Lowest level of a quantum-well structure with 450 meV barriers

In this cross-section the outer rectangles reach to infinity. The inner columns are 5, 4 and 6 nm wide, and the inner rows, from the top, 8 and 5 nm high.

  1    2   [3]   4    5
  6    7   [8]  [9]  10
 11  [12] [13] [14] [15]
 16   17  [18]  19   20

Brackets mark the well material, with V = 0 and effective mass m = 0.025. Elsewhere V = 450 meV and m = 0.067. Bound the lowest level E of −∇·c∇ + V in the plane, where c = (38.1/m) meV·nm², and its binding energy below the continuum of the quantum wells. Where is the coarse lower bound's slack?

Bounds, including those on the binding energy, are rounded outwards (lower ones down, upper ones up). Gaps and binding energies come from the printed bounds.

In meV and nm, c = 1524 in the well and 568.7 outside. Motion along any one column or row costs at least that line's one-dimensional lowest level ε.

line | well widths | ε ≥
column 1, 6, 11, 16 | no well | 450
column 2, 7, 12, 17 | 5 nm | 136.2
column 3, 8, 13, 18 | unbounded | 0
column 4, 9, 14, 19 | 13 nm | 42.4
column 5, 10, 15, 20 | 5 nm | 136.2
row 1, 2, 3, 4, 5 | 4 nm | 169.2
row 6, 7, 8, 9, 10 | 10 nm | 60.6
row 11, 12, 13, 14, 15 | unbounded | 0
row 16, 17, 18, 19, 20 | 4 nm | 169.2

The outermost lines put the continuum's edge between 136.249 and 136.250. With ε as the potential along the other axis, and the smaller c throughout, the adiabatic bound is E ≥ 49.8 by columns and 49.8 by rows. Hard walls around a 10×13 nm rectangle give E ≤ 1524×269π²/16900 ≤ 239.5, too high to show binding.

Hersch's method gives each shared border its own number p, and adds p∫ψ² over that border to the energy on one side and −p∫ψ² on the other, which changes nothing in total. Each rectangle then separates into intervals with these Robin coefficients at their ends (c∂ψ/∂n + pψ = 0), and E is at least the lowest rectangle's level. The table gives each interval's two coefficients and its ground state, with rounded constants and coordinates measured within the rectangle, and adds up the exact levels, each rounded down.

rectangle | x ends: ground state | y ends: ground state | level ≥
1 | (open, −450): exp(0.791x) | (0, open): 1 | 450 − 356.2 = 93.8
2 | (450, −450): exp(0.791x) | (−20, open): exp(−0.0352y) | 450 − 356.2 − 0.8 = 93.0
3 | (450, 200): cos(0.299x − 0.78) | (−290, open): exp(−0.190y) | 135.8 − 55.2 = 80.6
4 | (−200, 400): sinh(0.348(6−x) + 0.54) | (−410, open): exp(−0.721y) | 450 − 68.9 − 295.7 = 85.4
5 | (−400, open): exp(−0.703x) | (−210, open): exp(−0.369y) | 450 − 281.4 − 77.6 = 91.0
6 | (open, −130): exp(0.229x) | (−430, 0): cosh(0.756(8−y)) | 450 − 29.8 − 325.2 = 95.0
7 | (130, −410): cosh(0.722x + 0.33) | (−190, 20): cosh(0.337(8−y) + 0.10) | 450 − 296.1 − 64.5 = 89.4
8 | (410, −40): cos(0.200x − 0.93) | (−20, 290): sin(0.114(8−y) + 0.54) | 61.0 + 19.9 = 80.9
9 | (40, 390): cos(0.182x − 0.14) | (10, 410): sin(0.142(8−y) + 0.48) | 50.7 + 30.5 = 81.2
10 | (−390, open): exp(−0.686x) | (−230, 210): cosh(0.405(8−y) + 1.5) | 450 − 267.5 − 93.1 = 89.4
11 | (open, −510): exp(0.897x) | (430, 430): sin(0.424y + 0.51) | 450 − 457.4 + 102.1 = 94.7
12 | (510, −200): sinh(0.0492x + 0.15) | (300, 190): cos(0.236y − 0.69) | −3.7 + 84.9 = 81.2
13 | (200, −20): cos(0.155x − 0.70) | (260, 20): cos(0.172y − 0.78) | 36.4 + 44.9 = 81.3
14 | (20, 210): cos(0.143x − 0.091) | (390, −10): cos(0.183y − 0.95) | 31.1 + 50.9 = 82.0
15 | (−210, open): exp(−0.138x) | (450, 230): cos(0.269y − 0.83) | −29.0 + 110.1 = 81.1
16 | (open, −150): exp(0.264x) | (open, −430): exp(0.756y) | 450 − 39.6 − 325.2 = 85.2
17 | (150, −340): cosh(0.599x + 0.47) | (open, −300): exp(0.528y) | 450 − 204.1 − 158.3 = 87.6
18 | (340, 230): cos(0.287x − 0.66) | (open, −260): exp(0.171y) | 125.1 − 44.4 = 80.7
19 | (−230, 20): cosh(0.409(6−x) + 0.086) | (open, −390): exp(0.686y) | 450 − 95.4 − 267.5 = 87.1
20 | (−20, open): exp(−0.0352x) | (open, −450): exp(0.791y) | 450 − 0.8 − 356.2 = 93.0

Hence E ≥ 80.6, set by rectangle 3. Subdividing tightens this. Each row below uses the optimal p on its grid for the lower bound, and Rayleigh–Ritz with piecewise biquadratic functions for the upper one. Those end in exponential tails.

parts per inner side | per open side | numbers p | lower | upper | gap/binding | time
1 | 1 | 31 | 81.8 | 101.0 | 39% | 8 ms
2 | 2 | 142 | 85.37 | 87.61 | 4.5% | 30 ms
4 | 4 | 604 | 86.26 | 86.78 | 1.0% | 80 ms
8 | 8 | 2488 | 86.57 | 86.72 | 0.30% | 0.3 s
16 | 17 | 10676 | 86.669 | 86.706 | 0.075% | 2.2 s

It binds by 49.543 to 49.581 meV (the table divides by the first), where the adiabatic bound allows 86.5 and the certificate 55.7.

With undivided rectangles, the best p makes all 20 levels equal, and their Lagrange multipliers act as probabilities. On the best trial state the 20 inequalities have a total slack of 86.706 − 81.8 ≈ 4.9. The shares, uncertified, are:

rectangle | multiplier | trial probability | slack
9 | 27.7% | 28.9% | 2.3%
14 | 18.4% | 19.3% | 2.2%
8 | 16.8% | 17.9% | 1.5%
13 | 12.4% | 12.9% | 2.8%
15 | 6.6% | 4.9% | 5.9%
12 | 5.3% | 4.5% | 5.2%
18 | 4.4% | 3.2% | 5.4%
7 | 1.4% | 1.7% | 15.4%
3 | 2.2% | 1.7% | 2.6%
10 | 1.4% | 1.6% | 23.2%
19 | 1.2% | 1.4% | 15.1%
4 | 0.7% | 0.8% | 9.5%
17 | 0.7% | 0.6% | 6.6%
20 | 0.4% | 0.3% | 0.7%
2 | 0.2% | 0.2% | 0.5%
the other five together | 0.2% | 0.1% | 1.1%